Anticommuting sets for the Majorana–Hubbard model on a triangular prism

The γᵢ are Hermitian, with γᵢγⱼ + γⱼγᵢ = 2δᵢⱼ, and act on 8 states, of both fermion parities. A string is a Hermitian product such as iγ₁γ₂, and squares to 1. Enclose the lowest eigenvalue E₀ of
  (a) H = 3iγ₁γ₂ + iγ₁γ₃ + 3iγ₁γ₄ − iγ₂γ₃ − iγ₂γ₅ − iγ₃γ₆ − iγ₄γ₅ − iγ₄γ₆ − iγ₅γ₆ + 3γ₁γ₂γ₄γ₅ − γ₁γ₃γ₄γ₆ + γ₂γ₃γ₅γ₆
  (b) H = −iγ₁γ₂ − iγ₁γ₃ − iγ₁γ₄ − iγ₂γ₃ − iγ₂γ₅ − iγ₃γ₆ − iγ₄γ₅ − iγ₄γ₆ − iγ₅γ₆ − γ₁γ₂γ₄γ₅ − γ₁γ₃γ₄γ₆ − γ₂γ₃γ₅γ₆

Bounds are rounded outwards (lower ones down, upper ones up). Percentages come from the rounded numbers as printed.

(a) Giving each term its own lowest eigenvalue, E₀ ≥ −18. These terms anticommute:
  iγ₁γ₂ with iγ₁γ₃, iγ₁γ₄, iγ₂γ₃, iγ₂γ₅, γ₁γ₃γ₄γ₆, γ₂γ₃γ₅γ₆
  iγ₁γ₃ with iγ₁γ₄, iγ₂γ₃, iγ₃γ₆, γ₁γ₂γ₄γ₅, γ₂γ₃γ₅γ₆
  iγ₁γ₄ with iγ₄γ₅, iγ₄γ₆
  iγ₂γ₃ with iγ₂γ₅, iγ₃γ₆, γ₁γ₂γ₄γ₅, γ₁γ₃γ₄γ₆
  iγ₂γ₅ with iγ₄γ₅, iγ₅γ₆
  iγ₃γ₆ with iγ₄γ₆, iγ₅γ₆
  iγ₄γ₅ with iγ₄γ₆, iγ₅γ₆, γ₁γ₃γ₄γ₆, γ₂γ₃γ₅γ₆
  iγ₄γ₆ with iγ₅γ₆, γ₁γ₂γ₄γ₅, γ₂γ₃γ₅γ₆
  iγ₅γ₆ with γ₁γ₂γ₄γ₅, γ₁γ₃γ₄γ₆
A sum Σ aP of mutually anticommuting strings squares to Σ a², so it is at least −√(Σ a²). Splitting the terms into such groups,
  3iγ₁γ₂ + iγ₁γ₃ + 3iγ₁γ₄ ≥ −√(9 + 1 + 9) = −√19
  −iγ₂γ₃ − iγ₂γ₅ ≥ −√(1 + 1) = −√2
  −iγ₄γ₅ − γ₁γ₃γ₄γ₆ ≥ −√(1 + 1) = −√2
  3γ₁γ₂γ₄γ₅ − iγ₄γ₆ − iγ₅γ₆ ≥ −√(9 + 1 + 1) = −√11
  −iγ₃γ₆ + γ₂γ₃γ₅γ₆ ≥ −2 (term by term)
and E₀ ≥ −2 − 2√2 − √11 − √19 ≥ −12.5040.

Putting a = ⟨P⟩ gives Σ⟨P⟩² ≤ 1 on any such set. These inequalities can be added with weights, even where the sets overlap. The weighted sets
  8 × {iγ₁γ₂, iγ₁γ₃, iγ₁γ₄}
  3 × {iγ₁γ₂, iγ₂γ₃, iγ₂γ₅}
  3 × {iγ₁γ₃, iγ₂γ₃, γ₁γ₂γ₄γ₅}
  1 × {iγ₁γ₄, iγ₄γ₅, iγ₄γ₆}
  2 × {iγ₁γ₂, iγ₂γ₃, γ₁γ₃γ₄γ₆}
  1 × {iγ₄γ₅, iγ₅γ₆, γ₁γ₃γ₄γ₆}
  3 × {iγ₃γ₆, iγ₄γ₆, iγ₅γ₆}
  5 × {iγ₄γ₆, iγ₅γ₆, γ₁γ₂γ₄γ₅}
  3 × {iγ₄γ₅, iγ₄γ₆, γ₂γ₃γ₅γ₆}
add up to 13⟨iγ₁γ₂⟩² + 11⟨iγ₁γ₃⟩² + 9⟨iγ₁γ₄⟩² + 8⟨iγ₂γ₃⟩² + 3⟨iγ₂γ₅⟩² + 3⟨iγ₃γ₆⟩² + 5⟨iγ₄γ₅⟩² + 12⟨iγ₄γ₆⟩² + 9⟨iγ₅γ₆⟩² + 8⟨γ₁γ₂γ₄γ₅⟩² + 3⟨γ₁γ₃γ₄γ₆⟩² + 3⟨γ₂γ₃γ₅γ₆⟩² ≤ 29. By Cauchy–Schwarz, with each squared coupling divided by its coefficient in that sum,
  ⟨H⟩² ≤ 29·(9/13 + 1/11 + 9/9 + 1/8 + 1/3 + 1/3 + 1/5 + 1/12 + 1/9 + 9/8 + 1/3 + 1/3) = 888473/6435,
so E₀ ≥ −11.7503.

For an upper bound, start from the state with iγ₁γ₄ = iγ₃γ₆ = −1, iγ₂γ₅ = 1. With c = cos θ and s = sin θ, U = exp(iθG/2) has U†PU = cP + i·sPG if P anticommutes with G. Apply U in turn for
  G = γ₁γ₂γ₄γ₆, c₁ = 15/17, s₁ = 8/17
  G = iγ₂γ₄, c₂ = 24/25, s₂ = −7/25
  G = iγ₃γ₄, c₃ = 24/25, s₃ = −7/25
Only products of the fixed strings have nonzero means in the starting state, so ⟨iγ₁γ₂⟩ = s₂ = −7/25, ⟨iγ₁γ₃⟩ = c₂s₃ = −168/625, ⟨iγ₁γ₄⟩ = ⟨γ₂γ₃γ₅γ₆⟩ = −c₂c₃ = −576/625, ⟨iγ₂γ₃⟩ = s₁c₂c₃ = 4608/10625, ⟨iγ₂γ₅⟩ = ⟨γ₁γ₃γ₄γ₆⟩ = c₁c₂ = 72/85, ⟨iγ₃γ₆⟩ = ⟨γ₁γ₂γ₄γ₅⟩ = −c₁c₃ = −72/85, ⟨iγ₄γ₅⟩ = c₁s₂c₃ = −504/2125, ⟨iγ₄γ₆⟩ = −c₁s₃ = 21/85, ⟨iγ₅γ₆⟩ = s₁ = 8/17. This gives ⟨H⟩ = 3·(−7/25) − 168/625 + 3·(−576/625) − 4608/10625 − 72/85 + 72/85 + 504/2125 − 21/85 − 8/17 + 3·(−72/85) − 72/85 − 576/625 = −9.0976.

Hence −11.7503 ≤ E₀ ≤ −9.0976, a gap of 29% of the trial energy's depth below the spectrum's mean (at 0). Numerically (uncertified) E₀ ≈ −9.1582, so the lower bound has 98% of the slack. In the numerical ground state the sets have Σ⟨P⟩² ≈ 0.99, 0.99, 0.93, 0.95, 0.99, 0.96, 0.99, 0.99, 0.95. Equality in the bound would need, among other things, ⟨iγ₃γ₆⟩ ≈ 0.82, ⟨iγ₁γ₂⟩ ≈ −0.57 and ⟨iγ₄γ₅⟩ ≈ 0.49, where that state has −0.81, −0.33 and −0.21.

(b) Term by term, E₀ ≥ −12. Grouping the terms,
  −iγ₁γ₂ − iγ₁γ₃ − iγ₁γ₄ ≥ −√(1 + 1 + 1) = −√3
  −iγ₂γ₃ − iγ₂γ₅ ≥ −√(1 + 1) = −√2
  −iγ₄γ₅ − iγ₄γ₆ − γ₂γ₃γ₅γ₆ ≥ −√(1 + 1 + 1) = −√3
  −γ₁γ₂γ₄γ₅ − iγ₅γ₆ ≥ −√(1 + 1) = −√2
  −iγ₃γ₆ − γ₁γ₃γ₄γ₆ ≥ −2 (term by term)
and E₀ ≥ −2 − 2√2 − 2√3 ≥ −8.2926.

The weighted sets
  1 × {iγ₁γ₂, iγ₁γ₃, iγ₁γ₄}
  1 × {iγ₁γ₂, iγ₂γ₃, iγ₂γ₅}
  1 × {iγ₁γ₃, iγ₂γ₃, γ₁γ₂γ₄γ₅}
  1 × {iγ₄γ₅, iγ₅γ₆, γ₁γ₃γ₄γ₆}
  1 × {iγ₃γ₆, iγ₄γ₆, iγ₅γ₆}
  1 × {iγ₄γ₅, iγ₄γ₆, γ₂γ₃γ₅γ₆}
add up to 2⟨iγ₁γ₂⟩² + 2⟨iγ₁γ₃⟩² + ⟨iγ₁γ₄⟩² + 2⟨iγ₂γ₃⟩² + ⟨iγ₂γ₅⟩² + ⟨iγ₃γ₆⟩² + 2⟨iγ₄γ₅⟩² + 2⟨iγ₄γ₆⟩² + 2⟨iγ₅γ₆⟩² + ⟨γ₁γ₂γ₄γ₅⟩² + ⟨γ₁γ₃γ₄γ₆⟩² + ⟨γ₂γ₃γ₅γ₆⟩² ≤ 6. By Cauchy–Schwarz,
  ⟨H⟩² ≤ 6·(1/2 + 1/2 + 1 + 1/2 + 1 + 1 + 1/2 + 1/2 + 1/2 + 1 + 1 + 1) = 54,
so E₀ ≥ −3√6 ≥ −7.3485.

For an upper bound, take the state with iγ₁γ₄ = iγ₂γ₅ = iγ₃γ₆ = 1. Only products of the fixed strings have nonzero means, so ⟨iγ₁γ₂⟩ = ⟨iγ₁γ₃⟩ = ⟨iγ₂γ₃⟩ = ⟨iγ₄γ₅⟩ = ⟨iγ₄γ₆⟩ = ⟨iγ₅γ₆⟩ = 0, ⟨γ₁γ₂γ₄γ₅⟩ = ⟨γ₁γ₃γ₄γ₆⟩ = ⟨γ₂γ₃γ₅γ₆⟩ = 1. This gives ⟨H⟩ = −1 − 1 − 1 − 1 − 1 − 1 = −6.

Hence −7.3485 ≤ E₀ ≤ −6, a gap of 22% of the trial energy's depth below the spectrum's mean (at 0). Numerically E₀ ≈ −6.0000, so the lower bound has all of the slack. In the ground state the sets have Σ⟨P⟩² ≈ 1.00, 1.00, 1.00, 1.00, 1.00, 1.00. Equality in the bound would need, among other things, ⟨iγ₁γ₂⟩ ≈ 0.41, ⟨iγ₁γ₃⟩ ≈ 0.41 and ⟨iγ₂γ₃⟩ ≈ 0.41, where that state has 0.00, 0.00 and 0.00.